A particle in a polyomino of 19 squares

· A · · · · ·
· B · · · · ·
C D · · · · ·
· E F · G · ·
· H I J K L M
N O P Q R · ·
· · · · S · ·

A to S are unit squares. Bound the lowest eigenvalue λ of the continuum −∇² in the lettered region, with ψ = 0 on its walls. Then bound the probabilities of some well-occupied squares.

Bounds, including those on probabilities, are rounded outwards (lower ones down, upper ones up). Gaps and the probabilities' ranges come from the printed bounds.

Enlarging the region lowers λ, so the enclosing 7×7 box gives λ ≥ π²(1/49 + 1/49) ≥ 0.4028. Rounding it into a disc of the same area 19 also lowers it (Faber–Krahn), so λ ≥ 2.4048²π/19 ≥ 0.9562. Along a wall-to-wall chord of length ℓ, the kinetic energy is at least π²/ℓ² per unit probability. Summed over the axis-parallel chords through a point, 1/ℓ² is 1/36 + 1/36 = 1/18 in H; 1/36 + 1/25 = 61/900 in O; 1/36 + 1/16 = 13/144 in K; 1/25 + 1/16 = 41/400 in R; 1/36 + 1/9 = 5/36 in I; 1/25 + 1/9 = 34/225 in P; and no less in A, B, C, D, E, F, G, J, L, M, N, Q and S. So λ ≥ π²/18 ≥ 0.5483.

The inscribed 4×2 rectangle HIJKOPQR gives λ ≤ 5π²/16 ≤ 3.085. A better trial state mixes the normalized ground states of two rectangles, each extended by zero: u₁ on HIJKOPQR (4×2, level 3.085) and u₂ on EFHIOP (2×3, level 3.565). Where they overlap, (∫uᵢuⱼ, ∫∇uᵢ·∇uⱼ) is (0.486, 0.834) for u₁u₂. These are rounded to the safe side, and ψ = 5u₁ + 3u₂ has ∫ψ² ≥ 48.58 and ∫|∇ψ|² ≤ 134.23, so λ ≤ 2.764.

Hersch's method gives each shared edge its own number p, and adds p∫ψ² over that edge to the energy on one side and −p∫ψ² on the other, which changes nothing in total. Each square then separates into intervals with these Robin coefficients at their ends (∞ at walls), and λ is at least the lowest square's level. The table gives each interval's two coefficients and its ground state, with rounded constants and coordinates measured within the square, and adds up the exact levels, each rounded down.

square | x ends: ground state | y ends: ground state | level ≥
A | (∞, ∞): sin(πx) | (−2.77, ∞): sinh(2.75(1−y)) | 9.869 − 7.548 = 2.321
B | (∞, ∞): sin(πx) | (−2.75, 2.77): sinh(2.75(1−y) + 2.8) | 9.869 − 7.563 = 2.306
C | (∞, −2.77): sinh(2.75x) | (∞, ∞): sin(πy) | −7.548 + 9.869 = 2.321
D | (2.77, ∞): sin(2.42(1−x)) | (−1.91, 2.75): sinh(1.89(1−y) + 0.85) | 5.870 − 3.588 = 2.282
E | (∞, −0.18): sin(1.45x) | (−0.56, 1.91): sin(0.439(1−y) + 0.23) | 2.093 + 0.192 = 2.285
F | (0.18, ∞): sin(1.68(1−x)) | (−1.17, ∞): sinh(0.726(1−y)) | 2.814 − 0.528 = 2.286
G | (∞, ∞): sin(πx) | (−2.77, ∞): sinh(2.75(1−y)) | 9.869 − 7.548 = 2.321
H | (∞, −0.44): sin(1.23x) | (0.29, 0.56): cos(0.883y − 0.32) | 1.503 + 0.779 = 2.282
I | (0.44, 0.67): cos(1.00x − 0.41) | (0.38, 1.17): cos(1.13y − 0.32) | 1.005 + 1.273 = 2.278
J | (−0.67, 0.45): cosh(0.749(1−x) + 0.69) | (0.2, ∞): sin(1.69(1−y)) | −0.562 + 2.851 = 2.289
K | (−0.45, 2.75): sin(0.769(1−x) + 0.27) | (0.22, 2.77): sin(1.30(1−y) + 0.44) | 0.590 + 1.689 = 2.279
L | (−2.75, 2.77): sinh(2.75(1−x) + 2.8) | (∞, ∞): sin(πy) | −7.563 + 9.869 = 2.306
M | (−2.77, ∞): sinh(2.75(1−x)) | (∞, ∞): sin(πy) | −7.548 + 9.869 = 2.321
N | (∞, −2.77): sinh(2.75x) | (∞, ∞): sin(πy) | −7.548 + 9.869 = 2.321
O | (2.77, −0.53): sin(0.661x + 0.23) | (∞, −0.29): sin(1.36y) | 0.436 + 1.851 = 2.287
P | (0.53, 0.17): cos(0.797x − 0.59) | (∞, −0.38): sin(1.28y) | 0.635 + 1.645 = 2.280
Q | (−0.17, 0.53): cos(0.490x + 0.33) | (∞, −0.2): sin(1.43y) | 0.240 + 2.050 = 2.290
R | (−0.53, ∞): sin(1.13(1−x)) | (2.77, −0.22): sin(1.01y + 0.35) | 1.284 + 1.014 = 2.298
S | (∞, ∞): sin(πx) | (∞, −2.77): sinh(2.75y) | 9.869 − 7.548 = 2.321

Hence λ ≥ 2.278, set by I. Subdividing tightens this. Each row below uses the optimal p on its grid for the lower bound, and Rayleigh–Ritz with piecewise biquadratic functions for the upper one. Graded parts grow as 1:3:5:… from both ends.

parts per side | numbers p | functions | lower | upper | gap/upper | time
1 | 22 | 45 | 2.284 | 2.492 | 8.3% | 8 ms
2 equal | 120 | 241 | 2.361 | 2.466 | 4.3% | 30 ms
4 equal | 544 | 1089 | 2.408 | 2.457 | 2.0% | 50 ms
8 equal | 2304 | 4609 | 2.432 | 2.454 | 0.90% | 0.2 s
8 graded | 2304 | 4609 | 2.440 | 2.452 | 0.49% | 0.2 s
16 graded | 9472 | 18945 | 2.4481 | 2.4513 | 0.13% | 1.2 s

The certificate's 2.278 closes 88% of the gap between Faber–Krahn's 0.9562 and the upper bound 2.4513.

Add a potential ±v where the ground state has probability P. As a trial state it gives λ(±v) ≤ λ ± vP, so with λ ≤ 2.4513, Hersch's lower bounds on λ(+v) and λ(−v) confine P.

place | v | λ(+v) ≥ | λ(−v) ≥ | proved range of P | best trial state
I | 0.5 | 2.5878 | 2.2906 | 27.3% to 32.2% | 29.7%
P | 0.5 | 2.5198 | 2.3647 | 13.7% to 17.4% | 15.5%
H | 0.5 | 2.5038 | 2.3792 | 10.5% to 14.5% | 12.4%
J | 0.5 | 2.5033 | 2.3795 | 10.4% to 14.4% | 12.3%